Lower bounds from spin-reflection positivity for a 16-site piece of the square lattice in the attractive Hubbard model

The sites, with one orbital each, lie on a square grid:

 1   2
 3   4   5   6
     7       8   9  10
    11  12  13  14
        15  16

The 19 nearest-neighbour bonds are 1–2, 3–4–5–6, 8–9–10, 11–12–13–14, 15–16, 1–3, 2–4, 4–7, 6–8, 7–11, 8–13, 9–14, 12–15 and 13–16. The Hamiltonian is H = −Σ tᵢⱼhᵢⱼ + U Σ nᵢ↑nᵢ↓, where hᵢⱼ = Σσ (c†ᵢσ cⱼσ + h.c.) hops along a bond. The hopping tᵢⱼ is −0.2 on the diagonals 1–4, 2–3, 2–5, 3–7, 5–7, 5–8, 6–9, 7–12, 8–12, 8–14, 9–13, 10–14, 11–15, 12–16, 13–15 and 14–16, and 1 on the other bonds, with U = −8.

E(N) is the lowest energy of this finite lattice model with N electrons. We certify E(4) and its even neighbours.

Bounds are rounded outwards (lower ones down, upper ones up), unless marked ≈. Differences and percentages come from the printed numbers.

Every multiplet of 4 electrons has a state with two of each spin. Its amplitudes form a 120×120 matrix W, indexed by the up and down occupations a and b. H acts as L(W) = TW + WT + D∘W, where T is the one-body operator for two spinless fermions, ∘ multiplies entries and D(a, b) = −8a·b. So D is minus a Gram matrix.

Replacing a Hermitian W by |W| can't raise that term and changes no other, so some lowest state has W₀ ⪰ 0 (Lieb). If W ≻ 0 and L(W) ⪰ eW, then E(4) tr(W₀W) = tr(W₀L(W)) ≥ e tr(W₀W). This matrix form of Barta's bound needs only 120×120 factorizations for 14,400 amplitudes. The one-electron levels are −2.246, −2.078, −1.686, −1.298, −1.262, −0.721, −0.550, −0.506, −0.157, 0.263, 0.353, 1.002, 1.285, 1.965, 2.596 and 3.040. W = 1 has L(W) = 2T − 16, so the lowest two give e ≈ 2×(−4.324) − 16 = −24.648. The best determinant found gives −17.87529 and a converged Lanczos vector −18.41545. Errors below are measured from the latter, as shares of the correlation energy between the two, 0.54016.

The matrix exp(−βT) is a number-projected BCS state, and multiplying its entries by exp(−gD), a Gutzwiller factor, keeps it positive. With tr W² = 1 and δ = 10⁻⁷ added to the diagonal, the largest e and the Rayleigh quotient bracket E(4) (a dash is below −100):

β | g = 0 | g = 0.05 | g = 0.1 | g = 0.2 | g = 0.3
0.1 | [−21.8, −17.3] | [−22.6, −17.0] | [−23.2, −16.7] | [−24.0, −16.3] | [−24.4, −16.1]
0.2 | [−19.7, −17.90] | [−21.0, −17.62] | [−22.0, −17.2] | [−23.3, −16.6] | [−24.1, −16.2]
0.3 | [−31, −17.88] | [−19.7, −17.93] | [−20.9, −17.61] | [−22.7, −16.8] | [−23.8, −16.4]
0.5 | [−79, −17.0] | [−24.3, −17.96] | [−19.36, −17.99] | [−21.7, −17.2] | [−23.2, −16.6]
1 | [–, −14.8] | [−36, −16.9] | [−22.3, −17.93] | [−20.2, −17.70] | [−22.2, −16.9]
2 | [–, −12.9] | [−44, −15.3] | [−27.5, −17.0] | [−21.9, −17.83] | [−21.5, −17.1]

The best lower bound here, at β = 0.5 and g = 0.1, errs by 175%, and the best upper bound, at the same point, by 79%. Lanczos vectors grown from W = 1 needn't be positive, so δ is tuned for their lower bounds.

steps | least eigenvalue of W | δ | E(4) ≥ | error | E(4) ≤ | error
4 | 0.02 | 0.03 | −19.45 | 192% | −18.017 | 74%
8 | −0.02 | 0.1 | −20.35 | 358% | −18.274 | 26%
12 | −0.02 | 0.1 | −21.48 | 567% | −18.372 | 8.0%
16 | −0.02 | 0.3 | −22.71 | 795% | −18.402 | 2.5%
24 | −0.002 | 0.01 | −21.37 | 547% | −18.41489 | 0.10%
32 | 3×10⁻⁴ | 3×10⁻⁴ | −18.81 | 73% | −18.41544 | 0.0019%

After 121 Lanczos steps, W's eigenvalues begin 0.677, 0.319, 0.259, 0.213 and 0.206. With δ = 10⁻⁹ it proves −18.41547 ≤ E(4) ≤ −18.41545, in 0.1 s. Other sectors go the same way.

N | size of W | free electrons | E(N) ≥ | E(N) ≤ | E(N) − E(N − 2)
2 | 16 | −4.492 | −9.2417 | −9.2416 | –
4 | 120 | −8.648 | −18.4155 | −18.4154 | [−9.1739, −9.1737]
6 | 560 | −12.020 | −27.3376 | −27.3375 | [−8.9222, −8.9220]

So at N = 4 the next pair costs 0.2515 to 0.2519 more than the last, against 0.784 for free electrons.